A one-dimensional cluster A₃B₃ with contact forces

The real line holds three bosons A of mass 3 and three bosons B of mass 2. H = Σpᵢ²/2mᵢ + Σgᵢⱼδ(xᵢ − xⱼ) over 15 pairs (ħ = 1), where g(AA) = 1, g(AB) = −1 and g(BB) = −1. Is A₃B₃ stable, and where is the bottom E of its spectrum?

Decimal bounds, including those on the margin of stability, are rounded outwards (lower ones down, upper ones up). Percentages come from the printed bounds.

A pair of reduced mass μ has the cusp exp(−κ|x|), with κ = −μg: κ(AA) = −1 × 3/2 = −3/2, κ(AB) = 1 × 6/5 = 6/5 and κ(BB) = 1 × 1 = 1. So AB is bound at −½ × 6/5 × 1 = −3/5 and B₂ is bound at −½ × 1 × 1 = −1/2.

Hall–Post: the internal kinetic energy is the sum of the pairs' relative ones with weights (mᵢ + mⱼ)/15, and each weight divides that pair's energy. Dropping the AA repulsion leaves E ≥ −9 × (3/5)/(1/3) − 3 × (1/2)/(4/15) = −873/40 = −21.8250.

Barta: E is at least the least Hψ/ψ of any positive ψ. The product ψ of the 15 cusps cancels every δ, and decays in each gap at the rate a = Σκ of the pairs spanning it. With vᵢ = −∂ᵢ ln ψ/mᵢ, the ten orderings up to reflection have
ordering | a | v | Hψ/ψ = −Σ½mv² | probability
AAABBB | 3/5, 21/5, 54/5, 46/5, 28/5 | −1/5, −6/5, −11/5, 4/5, 9/5, 14/5 | −106/5 | 0.0079
AABABB | 3/5, 21/5, 5, 46/5, 28/5 | −1/5, −6/5, −2/5, −7/5, 9/5, 14/5 | −82/5 | 0.0171
AABBAB | 3/5, 21/5, 5, 19/5, 28/5 | −1/5, −6/5, −2/5, 3/5, −3/5, 14/5 | −278/25 | 0.0415
AABBBA | 3/5, 21/5, 5, 19/5, 3/5 | −1/5, −6/5, −2/5, 3/5, 8/5, 1/5 | −134/25 | 0.3875
ABAABB | 3/5, 19/5, 5, 46/5, 28/5 | −1/5, −8/5, −2/5, −7/5, 9/5, 14/5 | −422/25 | 0.0190
ABABAB | 3/5, 19/5, 5, 19/5, 28/5 | −1/5, −8/5, −2/5, 3/5, −3/5, 14/5 | −58/5 | 0.0459
ABABBA | 3/5, 19/5, 5, 19/5, 3/5 | −1/5, −8/5, −2/5, 3/5, 8/5, 1/5 | −146/25 | 0.4283
ABBAAB | 3/5, 19/5, 5, 19/5, 28/5 | −1/5, −8/5, −3/5, 2/5, −3/5, 14/5 | −58/5 | 0.0459
BAAABB | 28/5, 19/5, 5, 46/5, 28/5 | −14/5, 3/5, −2/5, −7/5, 9/5, 14/5 | −566/25 | 0.0020
BAABAB | 28/5, 19/5, 5, 19/5, 28/5 | −14/5, 3/5, −2/5, 3/5, −3/5, 14/5 | −434/25 | 0.0049
The least value, in BAAABB, proves E ≥ −566/25 = −22.6400. The probabilities go as 1/Πa, and averaging with their unrounded values gives E ≤ −7.0048.

The v need not be a gradient. Squaring ∂ᵢ + mᵢvᵢ proves E ≥ −max Σ½mv² whenever the separation speeds of two neighbours, before and after their exchange, add up to at least −2g: −2 for AA, 2 for AB and 2 for BB. The optimum rounds to this, with v reversed and negated in mirror images.
ordering | v | Σ½mv²
AAABBB | 0, −0.63, −1.63, 0.13, 1.13, 2.13 | 10.4114
AABABB | −0.27, −1.27, −0.69, −0.45, 1.32, 2.32 | 10.43335
AABBAB | −0.47, −1.47, −0.68, 0.32, 0.55, 2.42 | 10.44765
AABBBA | −0.63, −1.63, −0.62, 0.38, 1.38, 1.51 | 10.43405
ABAABB | −0.87, −1.24, 0.18, −0.82, 1.26, 2.26 | 10.42535
ABABAB | −1.09, −1.45, −0.24, 0.45, 0.37, 2.45 | 10.3814
ABABBA | −1.24, −1.5, −0.51, 0.49, 1.49, 1.41 | 10.3889
ABBAAB | −1.22, −1.36, −0.36, 0.95, −0.05, 2.21 | 10.4534
BAAABB | −1.63, 0.74, −0.26, −1.26, 0.91, 1.91 | 10.4373
BAABAB | −2.07, 0.29, −0.71, 0.29, 0.12, 2.26 | 10.3805
In ABABBA, for instance, AB has −0.26 + 2.26 = 2 with BAABBA, BA has 0.99 + 1.01 = 2 with AABBBA, AB has 1 + 1 = 2 with ABBABA, BB has 2 × 1 = 2 and BA has −0.08 + 2.08 = 2 with ABABAB. Hence E ≥ −10.4534.

For an upper bound, let the rate in a gap depend freely on the two groups that it separates: a = 2.6 for A–A₂B₃, 4.9 for B–A₃B₂, 5.9 for A₂–AB₃, 5.4 for AB–A₂B₂, 8.1 for B₂–A₃B, 9.7 for A₃–B₃ and 6.5 for A₂B–AB₂.
ordering | probability, rounded to sum to 1 | v | Σ½mv² | contacts Σga
AAABBB | 0.0449 | −13/15, −1.1, −19/15, 0.8, 1.6, 2.45 | 14.55 | 2.6 + 5.9 − 9.7 − 8.1 − 4.9 = −14.2
AABABB | 0.0671 | −13/15, −1.1, −0.3, −8/15, 1.6, 2.45 | 12.02 | 2.6 − 5.9 − 6.5 − 8.1 − 4.9 = −22.8
AABBAB | 0.1006 | −13/15, −1.1, −0.3, 0.55, 1/6, 2.45 | 9.378 | 2.6 − 5.9 − 6.5 − 5.4 − 4.9 = −20.1
AABBBA | 0.1897 | −13/15, −1.1, −0.3, 0.55, 1.4, 13/15 | 6.421 | 2.6 − 5.9 − 6.5 − 5.4 − 2.6 = −17.8
ABAABB | 0.0733 | −13/15, −1.4, −11/30, −8/15, 1.6, 2.45 | 12.28 | −2.6 − 5.4 + 6.5 − 8.1 − 4.9 = −14.5
ABABAB | 0.1100 | −13/15, −1.4, −11/30, 0.55, 1/6, 2.45 | 9.635 | −2.6 − 5.4 − 6.5 − 5.4 − 4.9 = −24.8
ABABBA | 0.2072 | −13/15, −1.4, −11/30, 0.55, 1.4, 13/15 | 6.678 | −2.6 − 5.4 − 6.5 − 5.4 − 2.6 = −22.5
ABBAAB | 0.1100 | −13/15, −1.4, −0.55, 11/30, 1/6, 2.45 | 9.635 | −2.6 − 5.4 − 6.5 + 5.4 − 4.9 = −14
BAAABB | 0.0389 | −2.45, −1/6, −11/30, −8/15, 1.6, 2.45 | 15.24 | −4.9 + 5.4 + 6.5 − 8.1 − 4.9 = −6
BAABAB | 0.0583 | −2.45, −1/6, −11/30, 0.55, 1/6, 2.45 | 12.59 | −4.9 + 5.4 − 6.5 − 5.4 − 4.9 = −16.3
The unrounded entries give E ≤ −9.3906, and sums of 3, 8 and 24 such functions, which lack in–out correlation between identical particles, give −9.4642, −9.5198 and −9.5549 (1.4 s).

Against E ≤ −9.5549, relative gaps are 128% for Hall–Post, 137% for Barta and 9.0% for the unrounded v, whose bound is −10.4194 (40 ms). Dropping the AA repulsion lowers that to −13.977. Uncertified, the optimum's multipliers (and the trial state) give probability 0.122 (0.189) to ABABBA, 0.121 (0.171) to AABBBA and 0.103 (0.114) to ABBAAB, the trial state's three likeliest orderings, while ⟨δ⟩ is 0.66 (1.02) for AA, 1.83 (1.78) for AB and 2.10 (2.04) for BB.

The same bound on the fragments gives thresholds of at least −8.3104 for A + A₂B₃, at least −5.4985 for A₂ + AB₃, at least −4.6709 for B + A₃B₂, at least −4.2494 for AB + A₂B₂, at least −3.4122 for A₂B + AB₂, at least −2.0368 for B₂ + A₃B and −2 for A₃ + B₃. So A₃B₃ is stable, by at least 1.2445, or about 13% of |E|.